Weighted clusters for the spin-1 Heisenberg model on a six-coordinated tetragonal net, J = (0.2, 1)

Spins 1 sit on an infinite six-coordinated tetragonal net. Its 3D cell has two sites (A1, A2), and A2(0,1,0) is A2 shifted by (0,1,0) cells. Each cell's six bonds form two symmetry classes:
class 1, J₁ = 0.2: A1–A2, A1–A2(0,1,0), A1–A2(0,0,−1), A1–A2(−1,0,−1) (making a connected net)
class 2, J₂ = 1: A1–A1(1,1,0), A2–A2(1,−1,0) (making chains)
H = Σ J Sᵢ·Sⱼ counts each bond once, with ħ = 1. Bound the ground-state energy per site, e.

Bounds are rounded outwards (lower ones down, upper ones up), and a tiny safety margin can shift even round values. Gaps and percentages come from the printed numbers.

Let c₁, c₂ be the means of ⟨S·S⟩ over each class. Then e = 0.4 c₁ + c₂. Adding angular momenta shows 2c₂ ≥ −3 on a two-arm star (A1, A1(1,1,0), A1(−1,−1,0)) and c₁ + 2c₂ ≥ −4 on a three-arm star (A1, A2, A1(1,1,0), A1(−1,−1,0)). Multiplying by 0.1 and 0.4 and summing gives e ≥ −1.9000.

Any state bounds e from above. These repeat a unit along the given cell vectors, perhaps with commuting or disjoint gates on top, so that interval arithmetic can evaluate them on the infinite lattice.
optimized unit | repeated by | e ≤
four unentangled spins | (1,0,0) (0,2,0) (0,1,1) | −1.2 + 10⁻⁶
four spins with 12 commuting gates exp(−iθSᶻSᶻ), one a bond, in local axes | (1,0,0) (0,2,0) (0,1,1) | −1.4446
two 8-site clusters | (2,−1,1) (1,2,0) (1,−1,−1) | −1.4414
two 8-site clusters joined by two 3-site gates | (2,−1,1) (1,2,0) (1,−1,−1) | −1.4791

For Anderson's cluster bound, spread one cell's total couplings, 0.8 for c₁ and 2 for c₂, over the matching terms in a cluster, to make an operator W. Averaged over its symmetry copies, ⟨W⟩ = 2e in the ground state, so e ≥ λ/2 for its lowest eigenvalue λ. The weights can be tuned, and other terms added with weights that cancel over equivalent places, since neither changes that average. These are six of 35 clusters tried with tuned weights, each the best trade-off of bound and simplicity in its size range, except V, picked as a weaker contrast:
I, a class-2 bond with two of its ten neighbours: A1, A1(1,1,0), A2(0,0,−1), A2(0,1,0)
II, A1 with four of its six neighbours: A1, A2(−1,0,−1), A2, A2(0,0,−1), A1(−1,−1,0)
III, A1 with its six neighbours: A1, A1(1,1,0), A1(−1,−1,0), A2, A2(0,1,0), A2(0,0,−1), A2(−1,0,−1)
IV, A1 with its six neighbours and one further site: A1, A2(−1,0,−1), A2, A2(0,0,−1), A2(0,1,0), A1(−1,−1,0), A1(1,1,0), A1(−1,0,0)
V, a class-2 bond with four of its ten neighbours and two further sites: A1, A1(1,1,0), A2(0,1,0), A2(0,0,−1), A2(1,1,0), A2(0,1,−1), A1(1,0,0), A1(0,1,0)
VI, A1 with its six neighbours and two further sites: A1, A1(1,1,0), A1(−1,−1,0), A1(2,2,0), A1(−2,−2,0), A2, A2(0,1,0), A2(0,0,−1), A2(−1,0,−1)

The table has certified lower bounds on e, with the number of free weights in brackets. The gap is from a row's best bound to the best trial state's energy, relative to that energy's magnitude, 1.4791.
cluster | sites | bonds by class | equal weights | tuned weights | added pair terms | added four-site terms | gap | seconds
I | 4 | 2+1 | −2.1553 | none free | none free | none free | 46% | <0.1
II | 5 | 3+1 | −2.1359 | −2.1359 (2) | −2.1359 (6) | −2.1359 (7) | 44% | <0.1
III | 7 | 4+2 | −1.7839 | none free | none free | none free | 21% | <0.1
IV | 8 | 5+2 | −1.8460 | −1.7839 (5) | −1.6766 (36) | −1.6758 (108) | 13% | 16
V | 8 | 8+1 | −2.3069 | −2.1364 (1) | −2.0856 (6) | none free | 41% | 0.8
VI | 9 | 4+4 | −1.8396 | −1.7493 (1) | −1.7470 (4) | not run | 18% | 1
On IV, tuned weights close 17% of the gap from −1.8460, added pair terms 29% and added four-site terms 0.22%. The 7 sites of III beat the 8 of V by 0.3017.

Number the sites of VI from 1 to 9. Each row's terms share its weight evenly.
for | terms | equal weight | mean in a ground state of that W | tuned weight
c₁ | 1–6, 1–7, 1–8, 1–9 | 0.8 | −1.081 | 0.8
c₂ | 1–2, 1–3 | 1 | −1.104 | 1.6
c₂ | 2–4, 3–5 | 1 | −1.711 | 0.4
Equal weights let c₂ be −1.711 on 2–4 but −1.104 on the equivalent 1–2. Tuning gives these two terms the weights 0.20 and 0.80, and both means become −1.374 in a mixture of the tuned W's lowest states. For total Sᶻ = 1, 2, 3, 4, 5, W's lowest levels are −3.4988, −3.4988, −3.4988, −3.3829, −3.2201, and no other sector goes below the least of them. With these rounded weights, interval Cholesky factorization proves W ≥ −3.4989, so e ≥ −1.7495. The table's −1.7493 comes from a separate certificate, with the weights tuned to seven decimals.

That optimum still tells apart operators that the lattice makes equivalent. Added terms equalize the set below, the best of up to four tried, using one of the three further free weights.
added terms | mean beforehand | weight
S·S on 1–4, 1–5 | 0.956 | 0.506
S·S on 2–3 | 0.945 | −0.506
The three earlier weights are now 0.8, 1.432, 0.568. With this rounding, W ≥ −3.4942, so e ≥ −1.7471, a gain of 0.0024. The table's −1.7470 comes from a separate certificate, with all four free weights tuned to seven decimals.

The best lower bound is the table's entry for IV with added four-site terms, whose certificate isn't printed. So −1.6758 ≤ e ≤ −1.4791, which is 0.2791 to 0.4758 below the unentangled state's −1.2. Diagonalizing 12 sites with periods (2,1,1) (1,−1,−1) (0,2,0) gives an uncertified −1.5530.
uncertified mean | optimum of cluster IV | best trial state | difference × coefficient in e
c₁ | −0.5209 | −0.3290 | 0.0768
c₂ | −1.4674 | −1.3475 | 0.1199
The last column adds up to 0.1967, which is cluster IV's gap.

Reusing cluster III, without added terms, at other values of J₁ gives these bounds, beside its uncertified means:
J₁ | e ≥ | c₁ | c₂
−0.4 | −2.1476 | 0.91 | −1.42
−0.2 | −1.7983 | 0.83 | −1.47
0 | −1.5001 | 0.10 | −1.50
0.4 | −2.1655 | −1.02 | −1.35
0.6 | −2.5905 | −1.10 | −1.27
1 | −3.5001 | −1.17 | −1.17
Used as a trial state at another J₁, the original ground state has energy e + (2c₁)(J₁ − 0.2), which can't be below that row's bound. Since e ≤ −1.4791, J₁ = 1 gives c₁ ≥ (−3.5001 + 1.4791)/1.6 ≥ −1.264 and J₁ = 0 gives c₁ ≤ (−1.5001 + 1.4791)/(−0.4) ≤ 0.053.